The mixture A₅B₅C₂ in a one-dimensional trap, with contact forces

Five bosons A of mass 2, five bosons B of mass 1 and two bosons C of mass 4 move in ℝ, each with p²/2m + ½mx² (ħ = ω = 1). A pair at distance r has V = 0.25δ(r) for AA, V = −δ(r) for AB, V = −0.75δ(r) for AC, V = 0.25δ(r) for BB, V = −0.75δ(r) for BC and V = −0.5δ(r) for CC. E is the ground-state energy.

Bounds, including those on the pairs' levels, are rounded outwards (lower ones down, upper ones up). The gap and percentages come from the printed numbers.

The total mass is 10 + 5 + 8 = 23. Post's identity makes H − 1/2 a sum of pair terms ½wp² + ½kr² + V, with k = mm′/23 and w = (m + m′)²/(23mm′). For gδ(r) the lowest level is η√(wk), where 2Γ(¾ − η/2)/Γ(¼ − η/2) = −γ and γ = g/(w³k)^¼.
pair | number | k | w | √(wk) | γ | η | level ≥
AA | 10 | 4/23 | 4/23 | 0.1739 | 1.4375 | 0.9920 | 0.1725
AB | 25 | 2/23 | 9/46 | 0.130435 | −6.2598071 | −19.586220 | −2.5548
AC | 10 | 8/23 | 9/46 | 0.26087 | −3.319764 | −5.48804 | −1.4317
BB | 10 | 1/23 | 4/23 | 0.08696 | 2.033 | 1.0884 | 0.0946
BC | 10 | 4/23 | 25/92 | 0.21739 | −3.085774 | −4.73521 | −1.0294
CC | 1 | 16/23 | 4/23 | 0.3478 | −2.03293 | −2.0104 | −0.6993
So E ≥ 0.5 + 10 × 0.1725 − 25 × 2.5548 − 10 × 1.4317 + 10 × 0.0946 − 10 × 1.0294 − 0.6993 = −86.0093.

The internal kinetic energy of A₅, B₅ and C₂ can be reshared, since any normalized mix of pᵢ − P/N, pⱼ − P′/N′ and two species' relative momentum is conjugate to r, with P and P′ their total momenta. A share s from N bosons of total mass M gives like pairs w = 4s/M, and n unlike pairs √w = Σ√(s(N − 1)²/Mn) + √((M + M′)²/23MM′n). A gives 0.009 (was 10/23) to AA, 0.615 (was 5/23) to AB and 0.376 (was 8/23) to AC; B gives 0.722 (was 10/23) to AB, 0.003 (was 5/23) to BB and 0.275 (was 8/23) to BC; C gives 0.477 (was 10/23) to AC, 0.295 (was 5/23) to BC and 0.228 (was 8/23) to CC (0.21 s to optimize).
pair | w, rounded down | √(wk) | γ | η | level ≥
AA | 0.009 × 2/5 ≥ 0.0036000 | 0.02502 | 26.34 | 1.4578 | 0.0364
AB | [√(0.615 × 8/125) + √(0.722 × 16/125) + √(9/1150)]² ≥ 0.34911 | 0.17423 | −4.054644 | −8.20496 | −1.4296
AC | [√(0.376 × 4/25) + √(0.477 × 1/80) + √(81/4600)]² ≥ 0.20719 | 0.26845 | −3.180125 | −5.03227 | −1.3510
BB | 0.003 × 4/5 ≥ 0.0024000 | 0.010215 | 50.49 | 1.47781 | 0.0150
BC | [√(0.275 × 8/25) + √(0.295 × 1/80) + √(169/9200)]² ≥ 0.24295 | 0.20555 | −3.356144 | −5.60994 | −1.1532
CC | 0.228 × 1/2 ≥ 0.11400 | 0.2816 | −2.7906 | −3.8624 | −1.0877
Now E ≥ 0.5 + 10 × 0.0364 − 25 × 1.4296 − 10 × 1.3510 + 10 × 0.0150 − 10 × 1.1532 − 1.0877 = −60.8557.

From above take exp(−½Σar²), with a = 0.66 for AA, 1.5 for AB, 3.9 for AC, 0.15 for BB, 2.2 for BC and 6.4 for CC. A pair has ⟨r²⟩ = (1/2)R and ⟨δ⟩ = 1/√(πR), where R is its resistance in a network of conductances a. Modes within A have stiffness 5 × 0.66 + 5 × 1.5 + 2 × 3.9 = 18.6, within B have stiffness 5 × 1.5 + 5 × 0.15 + 2 × 2.2 = 12.65 and within C have stiffness 5 × 3.9 + 5 × 2.2 + 2 × 6.4 = 43.3. Energies are rounded up.
pair | R | (1/4)a(1/m + 1/m′) | (1/4)kR | ⟨V⟩ | all such pairs
AA | 2/18.6 ≈ 0.1075 | 0.1650 | 0.0047 | 0.4302 | 5.9990
AB | (4/5)/18.6 + (4/5)/12.65 + 1/51.57 ≈ 0.12564 | 0.5625 | 0.0028 | −1.5916 | −25.6575
AC | (4/5)/18.6 + (1/2)/43.3 + 1/52.866 ≈ 0.073474 | 0.7313 | 0.0064 | −1.5610 | −8.2330
BB | 2/12.65 ≈ 0.1581 | 0.0750 | 0.0018 | 0.3548 | 4.3160
BC | (4/5)/12.65 + (1/2)/43.3 + 1/41.12 ≈ 0.09911 | 0.6875 | 0.0044 | −1.3440 | −6.5210
CC | 2/43.3 ≈ 0.04619 | 0.8000 | 0.0081 | −1.3125 | −0.5044
With the centre of mass, E ≤ −30.1009.

So −60.8557 ≤ E ≤ −30.1009. The gap 30.7548 is 39% of the trial state's Σ|⟨V⟩| = 78.0, and resharing closed 45% of Post's. Gaussians of the unrounded widths overshoot the reshared levels by totals of 4.0687 for AA, 13.3859 for AB, 5.0138 for AC, 3.4539 for BB, 4.2644 for BC and 0.4003 for CC, leaving 0.1678 for the trial state's extra kinetic energy and rounding. Attraction wins, as E is below the free 6. Without the trap this state has internal energy −30.852 or less, so some of the atoms bind by themselves.

Changing only AB gives:
V for AB | A's share to AB | Post | reshared | upper
δ(r) | 0.041 | −17.795 | −9.556 | 8.381
−0.5δ(r) | 0.37 | −38.032 | −30.447 | −13.456
−2δ(r) | 0.825 | −277.692 | −155.259 | −83.459